A stack of four layers of electrons and holes

Fermions with the Coulomb interaction fill parallel planes, each with density 1/(πr_s²) and a neutralizing background in that plane, with no tunnelling. In Hartree units, we bound the ground-state energy per particle, ε, for d = 6, 10 and 20.

Layer | Height z | Charge | r_s | Flavours | Principal masses
1 | 0 | −1 | 15 | 2 | 1, 2
2 | d | 1 | 8 | 2 | 1, 9
3 | 2d | 1 | 15 | 6 | 1, 5
4 | 3d | 1 | 10 | 4 | 0.5, 2

Bounds on ε are rounded outwards (lower ones down, upper ones up). Gaps and the trial's gain come from the printed numbers.

A layer with ν flavours has kinetic energy at least t = 1/(ν m r_s²), and its Fermi sea has the exchange energy −8/(3π√ν r_s), with m the masses' geometric mean and exchange reduced by the ellipse. From above, each layer is independently a sea, a polarized sea or a crystal (a polarized determinant of Gaussians on a triangular lattice). Let x be its share of the particles.

Layer | Share x | t | Exchange | Best state | Kinetic | Potential
1 | 64/497 | 0.00157 | −0.0397 | crystal | 0.00789 | −0.06753
2 | 225/497 | 0.00260 | −0.0697 | crystal | 0.01739 | −0.12425
3 | 64/497 | 0.000331 | −0.0222 | crystal | 0.00631 | −0.06753
4 | 144/497 | 0.00250 | −0.0412 | crystal | 0.01794 | −0.09433
So Σxt = 0.00215 and ε ≤ −0.0860.

From below (Onsager, Lieb–Narnhofer), smear each charge of layer i, and its background, over a ball of radius Rᵢ, and let zᵢⱼ be the layers' distances. By Newton's theorem that can only lower repulsion, and leaves attraction alone if Rᵢ + Rⱼ ≤ zᵢⱼ. The smeared energy is positive, once the self-energies 3x/(5R) are added. A sheet's potential is −2πn|z|, so unsmearing the backgrounds costs xᵢ⟨|zᵢⱼ + h − h′| − zᵢⱼ⟩/r_s,j² for each ordered pair of layers, h and h′ being heights in their balls. Within a layer that's 18xR/(35r_s²). For hollow shells 3/5 and 18/35 become 1/2 and 2/3.

d = 6 | 1 | 2 | 3 | 4
R | 2.2 | 3.8 | 8.4 | 9.6
R/r_s | 0.15 | 0.48 | 0.56 | 0.96
self-energy | 0.03512 | 0.07148 | 0.00920 | 0.01811
own background | 0.00065 | 0.01382 | 0.00247 | 0.01430
Opposite charges about touch for 1–2 (2.2 + 3.8 ≤ 6). The overlap 3–4 (8.4 + 9.6 > 6) costs 0.00220 and 2–3 (3.8 + 8.4 > 6) costs 0.00086. The remaining overlap 2–4 costs less than 0.00001. So ε ≥ 0.00215 − 0.13391 − 0.03124 − 0.00307, which certifies −0.1661.

d = 10 | 1 | 2 | 3 | 4
R | 4.2 | 5.8 | 10.7 | 10.1
R/r_s | 0.28 | 0.73 | 0.71 | 1.0
self-energy | 0.01840 | 0.04683 | 0.00722 | 0.01721
own background | 0.00124 | 0.02110 | 0.00315 | 0.01505
Opposite charges about touch for 1–2 (4.2 + 5.8 ≤ 10). The overlap 3–4 (10.7 + 10.1 > 10) costs 0.00083 and 2–3 (5.8 + 10.7 > 10) costs 0.00033. So ε ≥ 0.00215 − 0.08966 − 0.04054 − 0.00116, which certifies −0.1293.

d = 20 | 1 | 2 | 3 | 4
R | 11.7 | 8.3 | 15.5 | 10.7
R/r_s | 0.78 | 1.0 | 1.0 | 1.1
self-energy | 0.00660 | 0.03273 | 0.00498 | 0.01625
own background | 0.00344 | 0.03019 | 0.00456 | 0.01594
Opposite charges about touch for 1–2 (11.7 + 8.3 ≤ 20). The overlap 3–4 (15.5 + 10.7 > 20) costs 0.00003. The remaining overlap 2–3 costs less than 0.00001. So ε ≥ 0.00215 − 0.06056 − 0.05413 − 0.00004, which certifies −0.1126.

ε ≥ | d = 6 | d = 10 | d = 20
equal shells | −0.1868 (R = 3) | −0.1350 (R = 5) | −0.1196 (R = 8.2)
unequal shells | −0.1549 | −0.1267 | −0.1165
unequal balls | −0.1661 | −0.1293 | −0.1126
best gap/0.0882, the trial's gain over Σxt | 78% | 46% | 30%